Is the CCSD density matrix that of any state? Disilylacetylene (H₃SiCCSiH₃) with C1–C2 at 2.1 Å, (10e, 10o)

The model geometry is D3d, with these bond lengths in Å: Si1–C1, Si2–C2 1.85; C1–C2 1.21; Si1–H1, Si1–H2, Si1–H3, Si2–H4, Si2–H5, Si2–H6 1.46. Angles: Si1–C1–C2 180°, C1–C2–Si2 180°, H1–Si1–C1 108°. Dihedrals: H1–Si1–Si2–H4 180°, H2–Si1–Si2–H4 −60°. From there C1–C2 is set to 2.1 Å, the pieces moving rigidly. H is the Coulomb Hamiltonian of 10 electrons in the 10 natural orbitals of a ¹Ag CASSCF/6-31G solution, with 18 inner orbitals (7 ag, 2 bg, 2 au, 7 bu) kept full. This finite model is defined by its integrals in double precision, and its lower bounds say nothing about the continuum.

Orbitals (C2h labels; main atomic weights):
1 (ag): σ(Si–C, C–C); C 2s 45%, Si 3p 31%
2 (bu): σ(Si–C); C 2s 52%, Si 3p 27%
3 (ag): σ(C1–C2); C 2p 62%, C 2s 36%
4 (au), 5 (bu): π(C1–C2); C 2p 96%
6 (ag), 7 (bg): π*(C1–C2); C 2p 97%
8 (bu): σ*(C1–C2); C 2p 54%, C 2s 38%
9 (ag): σ*(Si–C); Si 3p 41%, C 2p 20%, C 2s 18%
10 (bu): σ*(Si–C); Si 3p 41%, C 2p 27%

The determinant Φ with occupations |2222200000⟩ lies at −656.4023 hartree. E is H's lowest singlet eigenvalue, in millihartree (mEh) from there, and −E will be called the correlation energy. Which positivity conditions do the CCSD moments break, and does that take the CCSD energy below E?

Energy bounds are rounded outwards (lower ones down, upper ones up), and the Hartree–Fock, MP2, CCSD and CCSD(T) energies towards E. The bounds' gaps, and the percentages that follow, come from the printed numbers.

⟨H⟩ is linear in the one- and two-electron density matrices (the moments), so its minimum under conditions that every state obeys is a lower bound, here certified in interval arithmetic. The minimizing moments are called the optimum. With annihilators a, occupations n = a†a and their total N, ⟨B†B⟩ ≥ 0 for any linear combination B of monomials aa (D), a†a† (Q) or a†a (G). For aaa (T1) or a†aa (T2), the three-electron terms cancel in ⟨B†B + BB†⟩ ≥ 0. The moments are spin-invariant, and obey the sum rules ⟨X(N − 10)⟩ = ⟨XS_z⟩ = 0 for X = 1 or a†a.

Full CI (5,048 ¹Ag functions) gives a state Ψ with the leading weights |2222200000⟩ 0.459, |2221111000⟩ 0.116, |2222020000⟩ 0.109, |2220202000⟩ 0.109, |2220022000⟩ 0.039, |2212110100⟩ 0.033. Ψ proves E ≤ −343.97 and is numerically exact, so a lower bound's gap to that is its own slack. MP2, CCSD (iterated from the CISD amplitudes) and CCSD(T) are floating-point values for the same H, on the restricted Hartree–Fock solution that Φ relaxes to. Its HOMO–LUMO gap is 0.31 hartree. In mEh from Φ, it lies at −2.09, MP2 at −401.17, CCSD at −357.90 and CCSD(T) at −361.24.

The CCSD moments are symmetrized matrix elements between its left (Λ) and right states. They obey the sum rules and give its energy, but since the two states differ, squares need not be positive. Like the optima, they are uncertified. In this selection, n with no arrow counts both spins, and S is an orbital's spin.
rounded mean of | Ψ | CCSD | DQG+T1+T2 | DQG
n₁ | 1.979 | 1.983 | 1.977 | 1.966
n₂ | 1.978 | 1.980 | 1.975 | 1.961
n₃ | 1.812 | 1.693 | 1.812 | 1.829
n₄, n₅ | 1.461 | 1.050 | 1.479 | 1.482
n₆, n₇ | 0.539 | 0.953 | 0.519 | 0.499
n₈ | 0.194 | 0.301 | 0.197 | 0.216
n₉ | 0.022 | 0.021 | 0.024 | 0.035
n₁₀ | 0.017 | 0.016 | 0.019 | 0.030
a†₇↑a†₇↓a₄↓a₄↑ | −0.336 | −0.361 | −0.331 | −0.304
a†₈↑a†₈↓a₃↓a₃↑ | −0.190 | −0.239 | −0.188 | −0.202
a†₉↑a†₉↓a₁↓a₁↑ | −0.039 | −0.039 | −0.040 | −0.053
S₄·S₅ | −0.080 | −0.169 | −0.083 | −0.100
S₄·S₆ | −0.041 | −0.223 | −0.036 | −0.063

An eigenvalue is the least value of a condition's mean square over B with coefficients of norm 1. For the CCSD moments:
condition | eigenvalue | its operator B
D | −0.20 | 0.52 a₇↓a₆↑ + 0.52 a₇↑a₆↓ + 0.48 a₅↓a₄↑ + 0.48 a₅↑a₄↓
Q | −0.21 | 0.74 a†₄↑a†₅↑ + 0.67 a†₆↑a†₇↑
G | −0.29 | 0.36 a†₄↑a₆↑ + 0.36 a†₄↓a₆↓ − 0.36 a†₅↑a₇↑ − 0.36 a†₅↓a₇↓ − 0.35 a†₆↑a₄↑ + …
T1 | −0.30 | 0.84 a₇↓a₇↑a₆↑ + 0.41 a₇↓a₅↑a₄↑ − 0.31 a₇↑a₅↓a₄↑ − 0.10 a₇↑a₅↑a₄↓ + 0.10 a₆↑a₄↓a₄↑ + …
T2 | −0.56 | 0.44 a†₄↑a₇↑a₆↑ + 0.36 n₇↑a₅↑ + 0.33 a†₄↓a₇↑a₆↓ + 0.33 n₆↑a₅↑ + 0.30 n₆↓a₅↑ + …

CCSD violates D, for example on orbitals 4, 5 [π(C1–C2)] and 6, 7 [π*(C1–C2)]. Take B₁ = a₅↑a₄↑ and B₂ = a₇↑a₆↑.
rounded mean of | Ψ | CCSD
B₁†B₁ = n₄↑n₅↑ | 0.526 | 0.084
B₂†B₂ = n₆↑n₇↑ | 0.065 | 0.035
B₁†B₂ = a†₄↑a†₅↑a₇↑a₆↑ | −0.065 | −0.263
In the last column the cross term's size exceeds the Cauchy–Schwarz limit √(0.084×0.035) = 0.054. For B = B₁ + B₂, ⟨B†B⟩ = 0.084 + 0.035 − 2×0.263 = −0.407, against 0.461 in Ψ.

CCSD violates Q, for example on orbitals 4, 5 [π(C1–C2)] and 6, 7 [π*(C1–C2)]. Take B₁ = a†₆↑a†₇↑ and B₂ = a†₄↑a†₅↑.
rounded mean of | Ψ | CCSD
B₁†B₁ = (1−n₆↑)(1−n₇↑) = 1 − n₆↑ − n₇↑ + n₆↑n₇↑ | 0.527 | 0.082
B₂†B₂ = (1−n₄↑)(1−n₅↑) = 1 − n₄↑ − n₅↑ + n₄↑n₅↑ | 0.065 | 0.035
B₁†B₂ = a₇↑a₆↑a†₄↑a†₅↑ = a†₄↑a†₅↑a₇↑a₆↑ | −0.065 | −0.263
In the last column the cross term's size exceeds the Cauchy–Schwarz limit √(0.082×0.035) = 0.054. For B = B₁ + B₂, ⟨B†B⟩ = 0.082 + 0.035 − 2×0.263 = −0.409, against 0.462 in Ψ.

CCSD violates G, for example on orbitals 4, 5 [π(C1–C2)] and 6, 7 [π*(C1–C2)]. Take B₁ = a†₇↓a₅↓ and B₂ = a†₄↑a₆↑.
rounded mean of | Ψ | CCSD
B₁†B₁ = n₅↓(1−n₇↓) = n₅↓ − n₅↓n₇↓ | 0.567 | 0.213
B₂†B₂ = (1−n₄↑)n₆↑ = n₆↑ − n₄↑n₆↑ | 0.106 | 0.164
B₁†B₂ = a†₅↓a₇↓a†₄↑a₆↑ = a†₄↑a†₅↓a₇↓a₆↑ | −0.195 | −0.331
In the last column the cross term's size exceeds the Cauchy–Schwarz limit √(0.213×0.164) = 0.187. For B = B₁ + B₂, ⟨B†B⟩ = 0.213 + 0.164 − 2×0.331 = −0.285, against 0.283 in Ψ.

CCSD violates T1, for example on orbitals 3 [σ(C1–C2)], 4, 5 [π(C1–C2)] and 6, 7 [π*(C1–C2)]. Take B₁ = a₇↑a₆↑a₃↑ and B₂ = a₅↑a₄↑a₃↑ (braces are anticommutators).
rounded mean of | Ψ | CCSD
{B₁†, B₁} = n₃↑n₆↑n₇↑ + (1−n₃↑)(1−n₆↑)(1−n₇↑) = 1 − n₃↑ − n₆↑ − n₇↑ + n₃↑n₆↑ + n₃↑n₇↑ + n₆↑n₇↑ | 0.083 | 0.103
{B₂†, B₂} = n₃↑n₄↑n₅↑ + (1−n₃↑)(1−n₄↑)(1−n₅↑) | 0.480 | −0.055
{B₁†, B₂} = [n₃↑ + (1−n₃↑)]a†₆↑a†₇↑a₅↑a₄↑ = a†₆↑a†₇↑a₅↑a₄↑ | −0.065 | −0.263
The last column's −0.055 for B₂ is already impossible, and the cross term makes it worse. For B = B₁ + B₂, ⟨B†B + BB†⟩ = 0.103 − 0.055 − 2×0.263 = −0.478, against 0.433 in Ψ.

CCSD violates T2, for example on orbitals 3 [σ(C1–C2)], 4, 5 [π(C1–C2)] and 6, 7 [π*(C1–C2)]. Take B₁ = a†₃↓a₅↑a₄↑ and B₂ = a†₃↓a₇↑a₆↑.
rounded mean of | Ψ | CCSD
{B₁†, B₁} = (1−n₃↓)n₄↑n₅↑ + n₃↓(1−n₄↑)(1−n₅↑) = n₃↓ − n₃↓n₄↑ − n₃↓n₅↑ + n₄↑n₅↑ | 0.066 | 0.102
{B₂†, B₂} = (1−n₃↓)n₆↑n₇↑ + n₃↓(1−n₆↑)(1−n₇↑) | 0.499 | −0.057
{B₁†, B₂} = [(1−n₃↓) + n₃↓]a†₄↑a†₅↑a₇↑a₆↑ = a†₄↑a†₅↑a₇↑a₆↑ | −0.065 | −0.263
The last column's −0.057 for B₂ is already impossible, and the cross term makes it worse. For B = B₁ + B₂, ⟨B†B + BB†⟩ = 0.102 − 0.057 − 2×0.263 = −0.481, against 0.435 in Ψ.

The lower bounds L are:
conditions | L | gap over −E | seconds
DQ | −4262.52 | 1139% | 0.2
DQG | −382.45 | 11% | 0.3
DQG+T1 | −361.80 | 5.2% | 0.9
DQG+T1+T2 | −348.46 | 1.3% | 8.4
Each comes with an identity ⟨H⟩ − L = a sum of squares, which holds for any moments that obey the sum rules. Split by condition, the certificates found give, in mEh:
certificate | moments | D | Q | G | T1 | T2 | rounding | ⟨H⟩ − L
DQ | Ψ | 2002.40 | 1916.14 | – | – | – | 0.01 | 3918.55
DQ | CCSD | 2001.08 | 1903.53 | – | – | – | 0.01 | 3904.62
DQG | Ψ | 4.70 | 6.58 | 27.19 | – | – | 0.01 | 38.48
DQG | CCSD | −3.64 | −5.74 | 33.92 | – | – | 0.01 | 24.55
DQG+T1 | Ψ | 0.17 | 1.16 | 8.39 | 8.09 | – | 0.02 | 17.83
DQG+T1 | CCSD | −0.43 | −9.44 | 17.44 | −3.68 | – | 0.01 | 3.90
DQG+T1+T2 | Ψ | 0.31 | 0.31 | 1.06 | 0.31 | 2.49 | 0.01 | 4.49
DQG+T1+T2 | CCSD | −4.29 | −4.79 | −0.54 | −0.24 | 0.42 | 0.00 | −9.44

Only DQG+T1+T2 shows that CCSD is below E, and puts it at least 9.44 mEh below (about 2.7% of −E). The most negative term of the DQG+T1+T2 certificate is from Q. Only DQG+T1+T2 shows that CCSD(T) is below E, and puts it at least 12.78 mEh below (about 3.7% of −E). DQG already shows that MP2 is below E, and DQG+T1+T2 puts it at least 52.71 mEh below (about 15% of −E).